Certifying the spin gap of the anion of isoindole in the Hubbard model

The neutral parent is C₈H₇N, with the SMILES c1ccc2c[nH]cc2c1. Its nine heavy atoms, numbered in that order, have one π orbital each, and the 10 bonds are 1–2–…–9, 1–9 and 4–8. The Hamiltonian is H = −t Σ hᵢⱼ + Σ εᵢnᵢ + U Σ nᵢ↑nᵢ↓, where hᵢⱼ = Σσ (c†ᵢσ cⱼσ + h.c.) hops along a bond. Here t = 1 and U = 3, so energies are in units of t. The site energy εᵢ is −3 on nitrogen 6, and 0 elsewhere.

For 11 π electrons in this finite lattice model, E(S) is the lowest energy with total spin S. Which spin lies lowest, and by how much?

Bounds are rounded outwards (lower ones down, upper ones up). Gaps and percentages come from the rounded numbers.

The Hückel levels are −3.626, −2.088, −1.194, −1.190, −0.295, 0.592, 1.295, 1.313 and 2.194, so 11 free electrons leave an open shell, with one in the orbital at 0.592. Atom by atom, the frontier orbital is (0.27, 0.27, −0.43, −0.02, 0.46, −0.25, 0.46, −0.02, −0.43) at 0.592.

S | multiplets | free electrons | E(S) ≤ (numerical eigenvector)
1/2 | 6,048 | −16.19 | −6.958
3/2 | 3,780 | −14.60 | −6.044
5/2 | 720 | −12.10 | −4.542
7/2 | 36 | −8.71 | −2.714

The trial states suggest Δ = E(3/2) − E(1/2) ≈ 0.914, but a positive lower bound on Δ needs a lower bound on E(3/2) above −6.958. We minimize ⟨H⟩ over moments for which ⟨A†B⟩ is a positive semidefinite matrix, and verify the dual solution in interval arithmetic. The sector enters as ⟨A†Z⟩ = 0 for Z = Σnᵢ − 11 and the total Sᶻ − S and S⁺, which annihilate a multiplet's top state. Moments are averaged over the symmetry (1↔2, 3↔9, 4↔8, 5↔7). Rung 0 draws A and B from 1, cᵢσ, nᵢ, nᵢ↑nᵢ↓, cᵢ↑cᵢ↓ and the spins Sᵢ, and each later rung adds a family, all together with adjoints, spin-rotated images and i ↔ j.

rung | added | moments | seconds | E(1/2) ≥ | E(3/2) ≥ | Δ ≥ | Δ ≤
0 | – | 263 and 263 | 0.2 | −10.195 | −8.605 | −1.647 | 4.151
1 | nᵢ↓cᵢ↑ on the 9 atoms | 375 and 375 | 0.3 | −7.641 | −6.810 | 0.148 | 1.597
2 | Sᶻᵢcⱼ↑ + S⁻ᵢcⱼ↓ on the 10 bonds | 850 and 850 | 1.7 | −7.261 | −6.414 | 0.544 | 1.217
3 | Sᶻᵢcₖ↑ + S⁻ᵢcₖ↓ on the 13 pairs i, k two bonds apart | 1970 and 1970 | 15 | −7.178 | −6.358 | 0.600 | 1.134
4 | c†ⱼ↓cᵢ↑cᵢ↓ on the 10 bonds | 3024 and 3024 | 39 | −7.159 | −6.308 | 0.650 | 1.115
5 | nᵢcⱼ↑ on the 10 bonds | 4320 and 4320 | 107 | −7.093 | −6.212 | 0.746 | 1.049

Rung 1 is the first to prove Δ > 0, and the last bracket is 33% as wide as the expected gap. For the other spins, rung 0 without the condition on S⁺ gives E(S) ≥ −6.102 for all S ≥ 5/2. So the ground state is a doublet, and these bounds put every other spin at least 0.746 higher. The differences of each rung's two lower bounds, 0.831, 0.847, 0.820, 0.851 and 0.881 from rung 1 on, are only estimates. At rung 3, a rotation-invariant mixture with only ⟨S²⟩ ≥ 15/4 has 925 moments and gives E(3/2) ≥ −7.212, a loss of 0.854. Keeping Sᶻ = 3/2 but dropping the condition on S⁺ gives −6.358, with no loss at these digits.

Some uncertified moments at rung 5, beside the symmetry-averaged trial states', are:

moment | S = 1/2, optimum | S = 1/2, trial | S = 3/2, optimum | S = 3/2, trial
⟨Sᶻ₁⟩ | 0.021 | 0.015 | 0.120 | 0.046
⟨Sᶻ₃⟩ | 0.116 | 0.137 | 0.204 | 0.271
⟨Sᶻ₄⟩ | −0.018 | −0.035 | 0.052 | 0.021
⟨Sᶻ₅⟩ | 0.114 | 0.115 | 0.345 | 0.382
⟨Sᶻ₆⟩ | 0.033 | 0.035 | 0.057 | 0.061
⟨h₁₂⟩ | 1.144 | 1.154 | 1.070 | 1.344
⟨h₁₉⟩ | 1.119 | 1.135 | 0.899 | 0.834
⟨h₃₄⟩ | 0.937 | 0.906 | 0.931 | 0.826
⟨h₄₅⟩ | 1.169 | 1.230 | 0.749 | 0.717
⟨h₄₈⟩ | 0.842 | 0.821 | 0.997 | 1.182
⟨h₅₆⟩ | 0.629 | 0.629 | 0.489 | 0.442
electrons per orbital at −0.295 | 1.815 | 1.864 | 1.111 | 1.014
electrons per orbital at 0.592 | 0.978 | 1.011 | 0.998 | 1.002
electrons per orbital at 1.295 | 0.182 | 0.136 | 0.458 | 0.154
electrons per orbital at 1.313 | 0.181 | 0.144 | 0.675 | 0.990
electrons per orbital at 2.194 | 0.083 | 0.089 | 0.095 | 0.101